Ising network of seven spins with a mode that stretches one bond and shortens another

With Pauli matrices X, Y, Z, and no cut-off on the quanta, whose energy is the unit,
H = h + a†a + gV(a + a†), g = 0.5,
h = 0.5(X₁ + X₂ + X₃ + X₄ + X₅ + X₆ + X₇) − 0.25(Z₁Z₂ + Z₂Z₃ + Z₃Z₄ + Z₃Z₇ + Z₄Z₅ + Z₅Z₆ + Z₅Z₇ + Z₆Z₇),
V = Z₃Z₄ − Z₅Z₇.
Enclose the lowest energy E.

Bounds are rounded outwards (lower ones down, upper ones up). Gaps come from the printed numbers.

h has the lowest level −3.7954. With |A|² = A†A, dropping |a + gV|² leaves h − 0.25V² ≥ −4.287, where
V² = 2 − 2Z₃Z₄Z₅Z₇.
The bound ignores the commutators
C = [h, V] = −i(Y₃Z₄ + Z₃Y₄ − Y₅Z₇ − Z₅Y₇),
D = [V, C] = −2(X₃ + X₄ + X₅ + X₇),
C†C = 4 + 2(X₃X₄ + X₅X₇) − 2(Y₃Z₄Y₅Z₇ + Y₃Z₄Z₅Y₇ + Z₃Y₄Y₅Z₇ + Z₃Y₄Z₅Y₇).

Eigenstates have ⟨[H, Va]⟩ = ⟨(C − V)a − gV²⟩ = 0. Adding cg times this and its adjoint turns the square into |a + g(1 − c)V − gcC|², and leaves h − g²[(1 + c²)V² − c(1 − c)D + c²C†C]. Its lowest level, a lower bound on E for any c, is at least −4.102 at c = 0.15, −4.080 at 0.2, −4.078 at 0.25, −4.095 at 0.3 and −4.192 at 0.4 (near the best of eleven values tried, 80 ms in all). For c = 0.25 the operator is
h − 0.265625V² + 0.046875D − 0.015625C†C = −0.59375 + 0.5(X₁ + X₂ + X₆) + 0.40625(X₃ + X₄ + X₅ + X₇) − 0.25(Z₁Z₂ + Z₂Z₃ + Z₃Z₄ + Z₃Z₇ + Z₄Z₅ + Z₅Z₆ + Z₅Z₇ + Z₆Z₇) − 0.03125(X₃X₄ + X₅X₇) + 0.03125(Y₃Z₄Y₅Z₇ + Y₃Z₄Z₅Y₇ + Z₃Y₄Y₅Z₇ + Z₃Y₄Z₅Y₇) + 0.53125Z₃Z₄Z₅Z₇.

The adiabatic bound works with the coordinate q = (a + a†)/2 instead. The zero-point energy of an oscillator of frequency κ gives a†a ≥ (1 − κ²)q² − (1 − κ)/2, and what is left can be minimized at each q. The lowest level of h + qV is concave in q, so it lies above its chords, and its slope is at most 2 in size. At q = −1.2, −1, …, 1.2 it is at least −4.75, −4.472, −4.23, −4.033, −3.893, −3.813, −3.796, −3.842, −3.95, −4.116, −4.335, −4.595, −4.887. With κ = 0.5 the worst piece is −3.459 − 1.095q + 0.75q² − 0.25, at q ≈ 0.730, so E ≥ −4.109. A finer and wider grid gives −4.105 at κ = 0.45, and a coherent state at q = 0.15 gives E ≤ −3.801.

Ritz gives −3.931 with 1 quantum, −3.962 with 2 and −3.97253 with 4. From below, E ≥ x if every 128×128 pivot Fₙ = h + n − x − (n + 1)g²VFₙ₊₁⁻¹V is positive, where a completed square shows Fₙ ≥ n/2 for large n. With that and Ritz at 17 quanta, E is in [−3.9728697, −3.9728696] (0.4 s). Relative to the shift from h's level (≈ 0.177) the gaps are 177% (square), 59% (commutator) and 75% (adiabatic).

uncertified means | h | V² | D | C†C
lowest level at c = 0 | −3.72 | 2.28 | 7.30 | 6.08
at c = 0.25 | −3.73 | 2.22 | 7.18 | 6.13
Ritz state, with ⟨a†a⟩ ≈ 0.13 | −3.62 | 2.09 | 6.64 | 7.47

As g varies, with the lower bounds on the left:
g | square | commutator (c) | adiabatic (κ) | E | coherent state
0.125 | −3.822 | −3.810 (0.2) | −3.819 (0.96) | [−3.804, −3.803] | −3.795
0.25 | −3.904 | −3.855 (0.2) | −3.867 (0.88) | [−3.831, −3.830] | −3.795
0.375 | −4.052 | −3.939 (0.2) | −3.957 (0.7) | [−3.883, −3.882] | −3.796
0.5 | −4.287 | −4.078 (0.25) | −4.105 (0.45) | [−3.973, −3.972] | −3.801
0.75 | −5.102 | −4.688 (0.2) | −4.925 (0.15) | [−4.528, −4.527] | −4.456
1 | −6.497 | −6.138 (0.1) | −6.511 (0.05) | [−6.043, −6.042] | −6.024